Testing a local energy checked on a grid for a sech-type well on the line

(a) A particle on the line has H = −d²/dx² + V with V = −2 sech⁴x − 12 sech⁶x (ħ²/2m = 1). E₀ is its lowest energy. The ground state has no node, so work among even states. Put y = sech²x ∈ (0, 1], so that y′ = −2y tanh x, tanh²x = 1 − y and V = −2y² − 12y³. Let C be the least value of Hξ/ξ at y = 1/3, 2/3 and 1, where ξ > 0 has −ξ′/ξ = (50y/7 − 2) tanh x. Prove or refute the claim E₀ ≥ C.
(b) As in (a), with V = −2 sech⁴x − 36 sech⁶x (which becomes −2y² − 36y³) and −ξ′/ξ = (23y − 11) tanh x.
(c) As in (a), with V = −2 sech⁴x − 60 sech⁶x (which becomes −2y² − 60y³) and −ξ′/ξ = (35y − 17) tanh x.

Bounds are rounded outwards (lower ones down, upper ones up), and in the proof C is rounded towards E₀. Gaps and percentages come from the rounded numbers as printed.

(a) The local energy is −2y² − 12y³ + (150y²/7 − 114y/7) − (4 − 228y/7 + 3900y²/49 − 2500y³/49) = −4 + 114y/7 − 2948y²/49 + 1912y³/49, with the values
  y = 1/3: −4 + 38/7 − 2948/441 + 1912/1323 = −5042/1323
  y = 2/3: −4 + 76/7 − 11792/441 + 15296/1323 = −11008/1323
  y = 1: −4 + 114/7 − 2948/49 + 1912/49 = −62/7
so C = −62/7 < −8.8571. But at y = 4/5 it is −4 + 456/35 − 47168/1225 + 122368/6125 = −58172/6125, which is lower, so Barta's inequality with ξ does not give C.

For real W(x), integrating ‖ψ′ + Wψ‖² by parts gives H = A†A + U, with A = d/dx + W and U = V + W′ − W². As A†A ≥ 0, E₀ ≥ inf U, and a number lies under U if the difference can be written with no negative term. With W = (a + by) tanh x, U = −a² + (a² − 2ab + a − 2b)y + (2ab − b² + 3b − 2)y² + (b² − 12)y³, and inf U is largest near a = 2.48 and b = 2.67. For W = (247/100 + 67y/25) tanh x,
  W′ = 201y²/25 − 289y/100 and W² = 61009/10000 + 71383y/10000 − 7571y²/1250 − 4489y³/625
  U = −61009/10000 − 100283y/10000 + 15121y²/1250 − 3011y³/625
  U + 8851/1000 = (y − 3/4)²(5428/1125 − 3011y/625) + (256/5625)(y − 57/64)² ≥ 0
so E₀ ≥ −8851/1000 = −8.851. That exceeds C, so the claim is true here.

Upper bound. The mean energy of any trial state is at least E₀. The state ψ = (sech x)^a has ⟨yⁿ⁺¹⟩/⟨yⁿ⟩ = 2(a + n)/(2a + 2n + 1), and kinetic energy a²/(2a + 1). So ⟨H⟩ = a²/(2a + 1) − 8a(a + 1)/((2a + 1)(2a + 3)) − 96a(a + 1)(a + 2)/((2a + 1)(2a + 3)(2a + 5)), which has a minimum near a = 4.57, and a = 9/2 gives E₀ ≤ 81/40 − 33/20 − 1287/140 = −2469/280 < −8.8178.

So −8.8510 ≤ E₀ ≤ −8.8178, a gap of 0.64% of the zero-point energy (5.17). Numerically (uncertified) E₀ ≈ −8.83384. On the same scale the lower bound misses it by 0.33%, and the upper by 0.31%. C ≈ −8.85714 lies below the numerical E₀ by 0.45% of that scale.

(b) The local energy is −2y² − 36y³ + (69y² − 57y) − (121 − 627y + 1035y² − 529y³) = −121 + 570y − 968y² + 493y³, with the values
  y = 1/3: −121 + 190 − 968/9 + 493/27 = −548/27
  y = 2/3: −121 + 380 − 3872/9 + 3944/27 = −679/27
  y = 1: −121 + 570 − 968 + 493 = −26
so C = −26. But as y → 0 it tends to −121, which is lower, so Barta's inequality with ξ does not give C.

The state ψ = (sech x)^a has ⟨yⁿ⁺¹⟩/⟨yⁿ⟩ = 2(a + n)/(2a + 2n + 1), and kinetic energy a²/(2a + 1). So ⟨H⟩ = a²/(2a + 1) − 8a(a + 1)/((2a + 1)(2a + 3)) − 288a(a + 1)(a + 2)/((2a + 1)(2a + 3)(2a + 5)), which has a minimum near a = 8.70, and a = 9 gives E₀ ≤ 81/19 − 240/133 − 95040/3059 = −87519/3059 < −28.61. That is less than C, so the claim is false.

A valid lower bound. With W = ay tanh x, U = −2ay + (−a² + 3a − 2)y² + (a² − 36)y³, and inf U is largest near a = 9.13. For W = 9y tanh x,
  W′ = 27y² − 18y and W² = 81y² − 81y³
  U = −18y − 56y² + 45y³
  U + 233/8 = 233/8 − 18y − 56y² + 45y³ = 45y(y − 19/20)² + (59/2)(y − 4689/4720)² + 8479/755200 ≥ 0
so E₀ ≥ −233/8 > −29.13.

So −29.13 ≤ E₀ ≤ −28.61, a gap of 5.5% of the zero-point energy (9.37). Numerically (uncertified) E₀ ≈ −28.628. On the same scale the lower bound misses it by 5.4%, and the upper by 0.19%. C = −26 lies above the numerical E₀ by 28% of that scale.

(c) The local energy is −2y² − 60y³ + (105y² − 87y) − (289 − 1479y + 2415y² − 1225y³) = −289 + 1392y − 2312y² + 1165y³, with the values
  y = 1/3: −289 + 464 − 2312/9 + 1165/27 = −1046/27
  y = 2/3: −289 + 928 − 9248/9 + 9320/27 = −1171/27
  y = 1: −289 + 1392 − 2312 + 1165 = −44
so C = −44. But as y → 0 it tends to −289, which is lower, so Barta's inequality with ξ does not give C.

The state ψ = (sech x)^a has ⟨yⁿ⁺¹⟩/⟨yⁿ⟩ = 2(a + n)/(2a + 2n + 1), and kinetic energy a²/(2a + 1). So ⟨H⟩ = a²/(2a + 1) − 8a(a + 1)/((2a + 1)(2a + 3)) − 480a(a + 1)(a + 2)/((2a + 1)(2a + 3)(2a + 5)), which has a minimum near a = 11.7, and a = 12 gives E₀ ≤ 144/25 − 416/225 − 23296/435 = −64784/1305 < −49.642. That is less than C, so the claim is false.

A valid lower bound. With W = ay tanh x, U = −2ay + (−a² + 3a − 2)y² + (a² − 60)y³, and inf U is largest near a = 12.1. For W = (49y/4) tanh x,
  W′ = 147y²/4 − 49y/2 and W² = 2401y²/16 − 2401y³/16
  U = −49y/2 − 1845y²/16 + 1441y³/16
  U + 1254/25 = 1254/25 − 49y/2 − 1845y²/16 + 1441y³/16 = (y − 19/20)²(8849/160 + 1441y/16) + (1/2)(y − 7/10)² + 71/64000 + 3y/6400 ≥ 0
so E₀ ≥ −1254/25 = −50.16.

So −50.160 ≤ E₀ ≤ −49.642, a gap of 4.2% of the zero-point energy (12.3). Numerically (uncertified) E₀ ≈ −49.6585. On the same scale the lower bound misses it by 4.1%, and the upper by 0.13%. C = −44 lies above the numerical E₀ by 46% of that scale.